The order of the low levels of BeH₄⁶⁺ (line, R = 1.5 bohr)

Two electrons move in the continuum around fixed nuclei: H(1), H(2), Be, H(3) and H(4) lie on a line in that order, with spacing R, where R = 1.5. In atomic units Ĥ = h₁ + h₂ + 1/r₁₂, with h = −∇²/2 − 1/r_H(1) − 1/r_H(2) − 4/r_Be − 1/r_H(3) − 1/r_H(4). Energies omit the nuclear repulsion, 2·1/1.5 + 2·4/1.5 + 1/3 + 2·4/3 + 2·1/4.5 + 1/6 ≈ 10.278. The point group is D∞h, of whose rotations about the z axis only multiples of 45° are used to sort the states. Levels are numbered 1¹Σg⁺, 2¹Σg⁺, … in each sector. How much of their order can be proved?

Bounds are rounded outwards (lower ones down, upper ones up). Gaps come from the printed numbers.

The states of h below −1.39 are counted by the eigenvalues above 1 of its Birman–Schwinger kernel. Expanding that in 1925 Sturmians, with a bound on the rest, shows that eigenvalue number 32 is at most 0.985, so there are only 31: 7×σg + 4×σu + 4×πu + 2×πg + 2×δg + δu + φu. Gaussian orbitals |i⟩ approximate those, and 3×σu + 2×πu + 4×σg + πg + δg more allow for correlation. Bounds on their residuals prove h ≥ Σ eᵢ|i⟩⟨i| − 1.39(1 − P), where P projects on all 46. These are the main ones used below, with their radius about the centre of charge, their mean inverse distance from each kind of centre (which shows where they sit) and their e:

orbital | √⟨r²⟩ | ⟨1/r_H(1)⟩ | ⟨1/r_H(2)⟩ | ⟨1/r_Be⟩ | e
1σg | 0.433 | 0.33 | 0.67 | 4.00 | −10.006
1σu | 1.37 | 0.38 | 0.89 | 0.96 | −4.376
2σg | 1.57 | 0.39 | 0.84 | 0.98 | −4.113
1πu | 1.24 | 0.32 | 0.59 | 1.08 | −3.799
3σg | 2.1 | 0.49 | 0.63 | 0.71 | −3.025
2σu | 2.5 | 0.63 | 0.59 | 0.60 | −2.908
1πg | 2.1 | 0.36 | 0.56 | 0.58 | −2.571
4σg | 2.7 | 0.50 | 0.55 | 0.49 | −2.453
1δg | 2.1 | 0.30 | 0.44 | 0.57 | −2.282
2πu | 2.6 | 0.33 | 0.44 | 0.57 | −2.239
3σu | 2.8 | 0.40 | 0.43 | 0.46 | −1.992

Without repulsion a configuration has its bare energy, the sum of its e. A state with an electron outside P is only known to lie above −10.006 − 1.39 = −11.396, a ceiling on every bound from these orbitals. Bazley's projection restores part of the repulsion: by Cauchy–Schwarz, 1/r₁₂ is at least the operator that is (Q r₁₂ Q)⁻¹ on a set Q of configurations and 0 elsewhere, so that replacement lowers every level. Here Q holds all 2116 products, and the true Ĥ in the same space gives upper bounds (83 s). Each gap is relative to the level's distance below the one-electron ion at −10.001.

level | leading configuration (uncertified) | its bare energy | lower | upper | gap
1¹Σg⁺ | (1σg)² 98% | −10.006 − 10.006 = −20.012 | −17.865 | −17.647 | 2.9%
1³Σu⁺ | 1σg 1σu 96% | −10.006 − 4.376 = −14.382 | −13.572 | −13.557 | 0.42%
1¹Σu⁺ | 1σg 1σu 94% | −10.006 − 4.376 = −14.382 | −13.517 | −13.491 | 0.74%
1³Σg⁺ | 1σg 2σg 97% | −10.006 − 4.113 = −14.119 | −13.408 | −13.393 | 0.44%
2¹Σg⁺ | 1σg 2σg 92% | −10.006 − 4.113 = −14.119 | −13.321 | −13.281 | 1.2%
1³Πu | 1σg 1πu 96% | −10.006 − 3.799 = −13.805 | −12.915 | −12.896 | 0.66%
1¹Πu | 1σg 1πu 93% | −10.006 − 3.799 = −13.805 | −12.836 | −12.802 | 1.2%
2³Σg⁺ | 1σg 3σg 93% | −10.006 − 3.025 = −13.031 | −12.465 | −12.451 | 0.57%
3¹Σg⁺ | 1σg 3σg 87% | −10.006 − 3.025 = −13.031 | −12.416 | −12.379 | 1.6%
2³Σu⁺ | 1σg 2σu 92% | −10.006 − 2.908 = −12.914 | −12.396 | −12.381 | 0.63%
2¹Σu⁺ | 1σg 2σu 87% | −10.006 − 2.908 = −12.914 | −12.363 | −12.337 | 1.1%
1³Πg | 1σg 1πg 96% | −10.006 − 2.571 = −12.577 | −12.045 | −12.031 | 0.69%
1¹Πg | 1σg 1πg 96% | −10.006 − 2.571 = −12.577 | −12.043 | −12.029 | 0.69%
3³Σg⁺ | 1σg 4σg 95% | −10.006 − 2.453 = −12.459 | −11.995 | −11.979 | 0.81%
4¹Σg⁺ | 1σg 4σg 95% | −10.006 − 2.453 = −12.459 | −11.989 | −11.972 | 0.86%
1³Δg | 1σg 1δg 95% | −10.006 − 2.282 = −12.288 | −11.767 | −11.751 | 0.91%
1¹Δg | 1σg 1δg 95% | −10.006 − 2.282 = −12.288 | −11.766 | −11.749 | 0.97%
2³Πu | 1σg 2πu 90% | −10.006 − 2.239 = −12.245 | −11.753 | −11.734 | 1.1%
2¹Πu | 1σg 2πu 84% | −10.006 − 2.239 = −12.245 | −11.721 | −11.693 | 1.7%
3³Σu⁺ | 1σg 3σu 90% | −10.006 − 1.992 = −11.998 | −11.594 | −11.564 | 1.9%
3¹Σu⁺ | 1σg 3σu 85% | −10.006 − 1.992 = −11.998 | −11.592 | −11.561 | 2.0%

The same calculation puts every other level at −11.509 or above, so exactly 7·1 + 4·2 + 6·3 + 4·6 = 57 states lie lower, counting each level's spin and spatial degeneracy. The proved order is 1¹Σg⁺ < 1³Σu⁺ < 1¹Σu⁺ < 1³Σg⁺ < 2¹Σg⁺ < 1³Πu < 1¹Πu < 2³Σg⁺ < {3¹Σg⁺, 2³Σu⁺} < 2¹Σu⁺ < {1³Πg, 1¹Πg} < {3³Σg⁺, 4¹Σg⁺} < {1³Δg, 1¹Δg, 2³Πu} < 2¹Πu < {3³Σu⁺, 3¹Σu⁺}, with overlapping enclosures in braces.

Separate Temple–Lehmann bounds with correlated Gaussians narrow 1¹Σg⁺ to [−17.65884722, −17.65884030], 1³Σu⁺ to [−13.5585612, −13.5585028] and 1¹Σu⁺ to [−13.4940408, −13.4939639].

Where one configuration makes up at least half of both a triplet and a singlet of the same symmetry, the best of these enclosures test Hund's rule. The means are those of the pure configuration in each spin:

configuration | levels | ⟨r₁₂⟩ | ⟨1/r₁₂⟩ | singlet − triplet | lower level
1σg 1σu | 1³Σu⁺, 1¹Σu⁺ | 1.36, 1.30 | 0.873, 0.992 | [0.0644620, 0.0645973] | triplet
1σg 2σg | 1³Σg⁺, 2¹Σg⁺ | 1.53, 1.51 | 0.755, 0.916 | [0.072, 0.127] | triplet
1σg 1πu | 1³Πu, 1¹Πu | 1.25, 1.17 | 0.961, 1.12 | [0.060, 0.113] | triplet
1σg 3σg | 2³Σg⁺, 3¹Σg⁺ | 2.01, 2.00 | 0.606, 0.676 | [0.035, 0.086] | triplet
1σg 2σu | 2³Σu⁺, 2¹Σu⁺ | 2.39, 2.36 | 0.554, 0.619 | [0.018, 0.059] | triplet
1σg 1πg | 1³Πg, 1¹Πg | 2.01, 2.01 | 0.573, 0.578 | [−0.012, 0.016] | undecided
1σg 4σg | 3³Σg⁺, 4¹Σg⁺ | 2.58, 2.58 | 0.477, 0.490 | [−0.010, 0.023] | undecided
1σg 1δg | 1³Δg, 1¹Δg | 2.04, 2.04 | 0.566, 0.571 | [−0.015, 0.018] | undecided
1σg 2πu | 2³Πu, 2¹Πu | 2.46, 2.44 | 0.527, 0.584 | [0.013, 0.060] | triplet
1σg 3σu | 3³Σu⁺, 3¹Σu⁺ | 2.65, 2.65 | 0.444, 0.465 | [−0.028, 0.033] | undecided